Casimir inequalities for a spin-(½, ½, 2, 1) Heisenberg strip with four sites, one triangle and one pentagon per cell

Each cell n ∈ ℤ has spins aₙ, bₙ, cₙ and dₙ of lengths ½, ½, 2 and 1 (ħ = 1), and

H = Σₙ [aₙ·bₙ + aₙ·cₙ + bₙ·cₙ + bₙ·dₙ + cₙ·bₙ₊₁ + dₙ·aₙ₊₁].

Bound the ground-state energy per cell, e, in exact rationals by adding angular momenta.

Bounds and percentage ranges are rounded outwards (lower ends down, upper ends up), but a fraction's decimal after ≈ is rounded to the nearest. The gap and percentages come from the printed bounds.

Averaged over n, let x = ⟨aₙ·bₙ⟩, y = ⟨aₙ·cₙ⟩, z = ⟨bₙ·cₙ⟩, u = ⟨bₙ·dₙ⟩, v = ⟨cₙ·bₙ₊₁⟩ and w = ⟨dₙ·aₙ₊₁⟩, so that e = x + y + z + u + v + w. A block here is two groups of spins, with one coupling inside each and one between them. The pairs in a group of total length A add up to [A(A + 1) − Σs(s + 1)]/2, and groups of lengths A ≥ B have a scalar product in [−B(A + 1), AB]. A block's lowest level is a linear inequality on the means, and a linear program combines these.

Single bonds give x ≥ −3/4, y ≥ −3/2, z ≥ −3/2, u ≥ −1, v ≥ −3/2 and w ≥ −1, so e ≥ −3/4 − 3/2 − 3/2 − 1 − 3/2 − 1 = −29/4 = −7.25.

Blocks of three spins:
- With a₁ + b₁ of length 0 or 1, c₁·(a₁ + b₁) + 3 a₁·b₁ is at least 0 − 9/4 = −9/4 or −3 + 3/4 = −9/4, so 3x + y + z ≥ −9/4 (the last optimum had −21/4).
- a₂·(d₁ + c₂) ≥ −½×(3 + 1), so y + w ≥ −2 (was −5/2).
- b₁·(c₁ + d₁) ≥ −½×(3 + 1), so z + u ≥ −2 (was −5/2).
- b₂·(c₁ + c₂) ≥ −½×(4 + 1), so z + v ≥ −5/2 (was −3).
- b₂·(c₁ + d₂) ≥ −½×(3 + 1), so u + v ≥ −2 (was −5/2).
Then e = (1/3)(3x + y + z) + (2/3)(y + w) + (1/3)(z + u) + (1/3)(z + v) + (2/3)(u + v) + (1/3)w ≥ −3/4 − 4/3 − 2/3 − 5/6 − 4/3 − 1/3 = −21/4 = −5.25. An optimal point is x = 0, y = −1, z = −5/4, u = −3/4, v = −5/4, w = −1.

Blocks of four spins:
- b₂·(c₁ + c₂ + d₂) ≥ −½×(5 + 1), so z + u + v ≥ −3 (was −13/4).
Then e = (1/3)(3x + y + z) + (2/3)(y + w) + (2/3)(z + u + v) + (1/3)(u + v) + (1/3)w ≥ −3/4 − 4/3 − 2 − 2/3 − 1/3 = −61/12 ≈ −5.0833. An optimal point is x = −1/12, y = −1, z = −1, u = −1, v = −1, w = −1. Such blocks of five or six gain nothing in x, y, z, u, v and w alone.

Bring in the uncoupled p = ⟨cₙ·dₙ⟩, q = ⟨cₙ·aₙ₊₁⟩, r = ⟨cₙ·cₙ₊₁⟩ and t = ⟨cₙ·dₙ₊₁⟩, which must cancel in the end:
- With a₂ + b₂ of length 0 or 1, (c₁ + c₂)·(a₂ + b₂) + 5 a₂·b₂ is at least 0 − 15/4 = −15/4 or −5 + 5/4 = −15/4, so 5x + y + z + v + q ≥ −15/4.
- With c₁ + c₂ + d₂ of length 0, 1, 2, 3, 4 or 5, 10 b₂·(c₁ + c₂ + d₂) + c₁·c₂ + c₁·d₂ + c₂·d₂ is at least −7, −16, −19, −21, −22 or −22, so 10z + 10u + 10v + p + r + t ≥ −22.
- With c₁ + d₁ of length 1, 2 or 3, 6 b₁·(c₁ + d₁) + c₁·d₁ is at least −6 − 3 = −9, −9 − 1 = −10 or −12 + 2 = −10, so 6z + 6u + p ≥ −10.
- With d₁ + a₂ of length ½ or 3/2, −3 c₁·(d₁ + a₂) + 4 d₁·a₂ is at least −3 − 4 = −7 or −9 + 2 = −7, so 4w − 3p − 3q ≥ −7.
- With c₂ + d₂ of length 1, 2 or 3, −3 c₁·(c₂ + d₂) + 2 c₂·d₂ is at least −6 − 6 = −12, −12 − 2 = −14 or −18 + 4 = −14, so 2p − 3r − 3t ≥ −14.
Then e = (1/8)(3x + y + z) + (1/8)(5x + y + z + v + q) + (3/4)(y + w) + (1/16)(10z + 10u + 10v + p + r + t) + (1/48)(6z + 6u + p) + (1/4)(u + v) + (1/12)w + (1/24)(4w − 3p − 3q) + (1/48)(2p − 3r − 3t) ≥ −9/32 − 15/32 − 3/2 − 11/8 − 5/24 − 1/2 − 1/12 − 7/24 − 7/24 = −5. An optimal point is x = −1/8, y = −1, z = −7/8, u = −1, v = −1, w = −1, p = 5/4, q = −1/4, r = 7/2, t = 2.

All two-group blocks of up to six among seven consecutive spins (ordered a₁, b₁, c₁, d₁, a₂, …), with 24 unknowns, give e ≥ −4.8052 from 19 inequalities, a separate certificate that is not printed. The uncoupled p, q, r and t were picked with hindsight, by trying subsets of the means in this program's certificate.

From above, take products of blocks in which two groups at full length are coupled to their least total spin. The projection theorem gives the moments, and a bond between blocks has their product. Periods of 1 and 2 cells were searched.
- Single spins, repeated every cell: point a₁, b₁ up and c₁, d₁ down. Then x = 1/4, y = −1, z = −1, u = −1/2, v = −1 and w = −1/2, so e ≤ −15/4 = −3.75.
- Pairs, repeated every cell: couple c₁ with a₁ to total spin 3/2, pointing up, so that ⟨a₁·c₁⟩ = −3/2, ⟨cᶻ₁⟩ = 9/5 and ⟨aᶻ₁⟩ = −3/10; point d₁ up and b₁ down. Then x = 3/20, y = −3/2, z = −9/10, u = −1/2, v = −9/10 and w = −3/10, so e ≤ −79/20 = −3.95.
- Up to five spins, repeated every cell: couple d₁ + c₂ (spin 3) with a₂ to total spin 5/2, pointing up, so that ⟨d₁·a₂⟩ = −2/3, ⟨a₂·c₂⟩ = −4/3, ⟨dᶻ₁⟩ = 20/21, ⟨cᶻ₂⟩ = 40/21 and ⟨aᶻ₂⟩ = −5/14; point b₁ down. Then x = 5/28, y = −4/3, z = −20/21, u = −10/21, v = −20/21 and w = −2/3, so e ≤ −353/84 ≈ −4.2024.

Numerically, locally translation-invariant density matrices on 8 spins certify e ≥ −4.744 (1 s for the best cluster tried), and a matrix-product state of bond dimension 32 certifies e ≤ −4.69499 (2 s). The gap between the rational bounds −4.8052 (from all two-group blocks) and −353/84 is 0.603, about 13% of |e| ≈ 4.69499. By the numerical bounds, the rational lower bound's own error is 10 to 19% of that gap.

The matrix-product state has x = 0.190, y = −1.288, z = −1.129, u = −0.590, v = −1.189, w = −0.688, p = 1.778, q = −0.700, r = 3.583 and t = 1.806 (uncertified). Its excess over −5 is the sum of each inequality's slack times its multiplier:

inequality | slack | multiplier | product
3x + y + z ≥ −9/4 | 0.403 | 1/8 | 0.050
5x + y + z + v + q ≥ −15/4 | 0.394 | 1/8 | 0.049
y + w ≥ −2 | 0.024 | 3/4 | 0.018
10z + 10u + 10v + p + r + t ≥ −22 | 0.087 | 1/16 | 0.005
6z + 6u + p ≥ −10 | 1.464 | 1/48 | 0.031
u + v ≥ −2 | 0.221 | 1/4 | 0.055
w ≥ −1 | 0.312 | 1/12 | 0.026
4w − 3p − 3q ≥ −7 | 1.014 | 1/24 | 0.042
2p − 3r − 3t ≥ −14 | 1.389 | 1/48 | 0.029

These products, from the rounded means, add up to 0.305.

With coupling J on the w bonds, e = x + y + z + u + v + Jw. Keep to coupled pairs. Other blocks then matter too:
- With b₁ + c₁ of length 3/2 or 5/2, 5 a₁·(b₁ + c₁) + b₁·c₁ is at least −25/4 − 3/2 = −31/4 or −35/4 + 1 = −31/4, so 5x + 5y + z ≥ −31/4.

J | optimal x, y, z, u, v, w | e ≥
0 to 2/3 | 1/20, −7/5, −1, −1/2, −3/2, −3/5 | −87/20 − (3/5)J
2/3 to 4 | −1/12, −1, −1, −1/2, −3/2, −1 | −49/12 − J